Moment hierarchy for a compass–Γ-type model on the rhombus-decorated honeycomb lattice, K = (1, 1), Γ = 0.5

Spins 1/2 with Pauli matrices σ = (X, Y, Z) sit on the infinite honeycomb lattice with every bond replaced by two paths of two bonds. Its 2D cell has eight sites (A1, A2, B1 to B4, C1, C2), and B4(−1,1) is B4 shifted by (−1,1) cells. Each cell's twelve bonds form two symmetry classes:
class 1, K₁ = 1: x-bonds A1–B3, A1–B4(−1,1), A2–B1, A2–B2(1,−1); y-bonds A1–B1, A1–B2, A2–B3, A2–B4 (making one-dimensional strands)
class 2, K₂ = 1: x-bonds A1–C1, A2–C2(0,−1); y-bonds A1–C2, A2–C1(0,−1) (making squares)
H = Σ K σᵞᵢσᵞⱼ + Γ Σ (σᵅᵢσᵝⱼ + σᵝᵢσᵅⱼ) counts each bond once, with Γ = 0.5. Here γ is the bond's own axis, and α and β are the other two. Bound the ground-state energy per site, e.

Bounds and proved ranges are rounded outwards (lower ends down, upper ends up). Gaps and percentages come from the printed numbers.

Let k₁, k₂ be the means of ⟨σᵞσᵞ⟩ over each class and g₁, g₂ those of ⟨σᵅσᵝ + σᵝσᵅ⟩ over each class. Then e = k₁ + 0.5 k₂ + 0.5 g₁ + 0.25 g₂. A symmetry that permutes the bonds' axes permutes X, Y and Z with them, by a rotation that includes time reversal if the permutation is odd. One bond is diagonal in Bell states, with levels −1, −1, 0, 2. Term by term, e ≥ −(3/2) × 1 = −1.5000.

Any state bounds e from above. These repeat a unit along the given cell vectors, perhaps with commuting or disjoint gates on top, so that interval arithmetic can evaluate them on the infinite lattice.
optimized unit | repeated by | e ≤
eight unentangled spins | (1,0) (0,1) | −1.0245
eight spins with 12 commuting gates exp(−iθSᶻSᶻ), one a bond, in local axes | (1,0) (0,1) | −1.0431
one 16-site cluster | (1,0) (1,−2) | −1.0426
one 16-site cluster joined by three 4-site gates | (1,0) (1,−2) | −1.0493

The matrix ⟨P†Q⟩ over any list of operators is positive semidefinite in every state. A ground state averaged over symmetries keeps its energy, so entries can be equated under translations and 8 point operations, and many vanish or coincide by spin symmetries and time reversal. Optimizing over the remaining entries, or moments, is a semidefinite program, whose dual certificate is verified in interval arithmetic. Lists are centred on A1, B1 and C1, with 1 included, and reach is the sum of an operator's sites' distances from the centre, in bonds. For example, with A1, B3, B1, C1 as sites 0 to 3, the matrix's real part includes
P \ Q | X₀ | X₁ | X₃ | iZ₀Z₁ | iZ₀Z₃
X₀ | 1 | k₁ | k₂ | ⟨Y₀Z₁⟩ | ⟨Y₀Z₃⟩
X₁ | k₁ | 1 | ⟨X₁X₃⟩ | ⟨Z₀Y₁⟩ | 0
X₃ | k₂ | ⟨X₁X₃⟩ | 1 | 0 | ⟨Z₀Y₃⟩
iZ₀Z₁ | ⟨Y₀Z₁⟩ | ⟨Z₀Y₁⟩ | 0 | 1 | ⟨Z₁Z₃⟩
iZ₀Z₃ | ⟨Y₀Z₃⟩ | 0 | ⟨Z₀Y₃⟩ | ⟨Z₁Z₃⟩ | 1

rung | operators added (how many at each centre) | moments | e ≥ | relative gap to −1.0493 | uncertified k₁, k₂, g₁, g₂ | seconds
1 | X, Y, Z to reach 1 (21+9+9); H's own bond strings to reach 1 (18+6+6) | 64 | −1.1939 | 14% | −0.66, −0.66, −0.28, −0.28 | <0.1
2 | X, Y, Z to reach 3 (66+48+48); H's own bond strings to reach 5 (72+60+60) | 794 | −1.1928 | 14% | −0.66, −0.66, −0.28, −0.28 | 0.8
3 | other Pauli strings on bonds to reach 1 (36+12+12) | 1360 | −1.0778 | 2.7% | −0.53, −0.53, −0.38, −0.38 | 2
4 | X, Y, Z to reach 8 (309+342+342); other Pauli strings on bonds to reach 3 (72+72+72) | 4152 | −1.0737 | 2.3% | −0.52, −0.52, −0.39, −0.39 | 55

Starting from rung 3's −1.0778, each group of operators is either dropped or extended by one shell, and the extensions' gains were used to choose rung 4:
operators | e ≥ if dropped | next reach (how many) | moments | e ≥ if extended
X, Y, Z | −1.1604 | 4 (84+96+96) | 1601 | −1.0764
H's own bond strings | −1.0832 | 7 (108+108+108) | 2224 | −1.0778
other Pauli strings on bonds | −1.1928 | 3 (72+72+72) | 2372 | −1.0757
Dropping other Pauli strings on bonds costs most, 0.115 or 404% of that rung's gap. Of the extensions that were run, that of other Pauli strings on bonds gains most, 0.0021 or 7.4% of that rung's gap.

Rung 4 raises the −1.5000 found by hand to −1.0737, with a separate certificate that isn't printed. So −1.0737 ≤ e ≤ −1.0493, which is 0.0248 to 0.0492 below the unentangled state's −1.0245. Diagonalizing 16 sites with periods (1,0) (1,−2) gives an uncertified −1.0514. Minimizing and maximizing a mean under rung 3 and e ≤ −1.0493 bounds it too.
symmetry-averaged mean | rung 4, uncertified | best trial state | proved range
k₁ | −0.518 | −0.450 | −0.619 to −0.395
k₂ | −0.518 | −0.444 | −0.644 to −0.342
g₁ | −0.395 | −0.499 | not run
g₂ | −0.395 | −0.508 | −0.631 to −0.109

At other values of Γ, rung 3 and a state with commuting gates, its repeating unit and angles chosen afresh for each row, give these bounds, beside the rung's uncertified means:
Γ | e ≥ | e ≤ | relative gap | k₁ | k₂ | g₁ | g₂
−0.1 | −0.9536 | −0.8513 | 12% | −0.63 | −0.63 | 0.07 | 0.07
0.1 | −0.9536 | −0.8513 | 12% | −0.63 | −0.63 | −0.07 | −0.07
0.3 | −0.9932 | −0.9057 | 9.7% | −0.60 | −0.60 | −0.20 | −0.20
0.7 | −1.2214 | −1.2127 | 0.72% | −0.42 | −0.42 | −0.56 | −0.56
0.9 | −1.4020 | −1.4011 | 0.064% | −0.36 | −0.36 | −0.64 | −0.64
1.3 | −1.8144 | −1.8082 | 0.34% | −0.26 | −0.26 | −0.73 | −0.73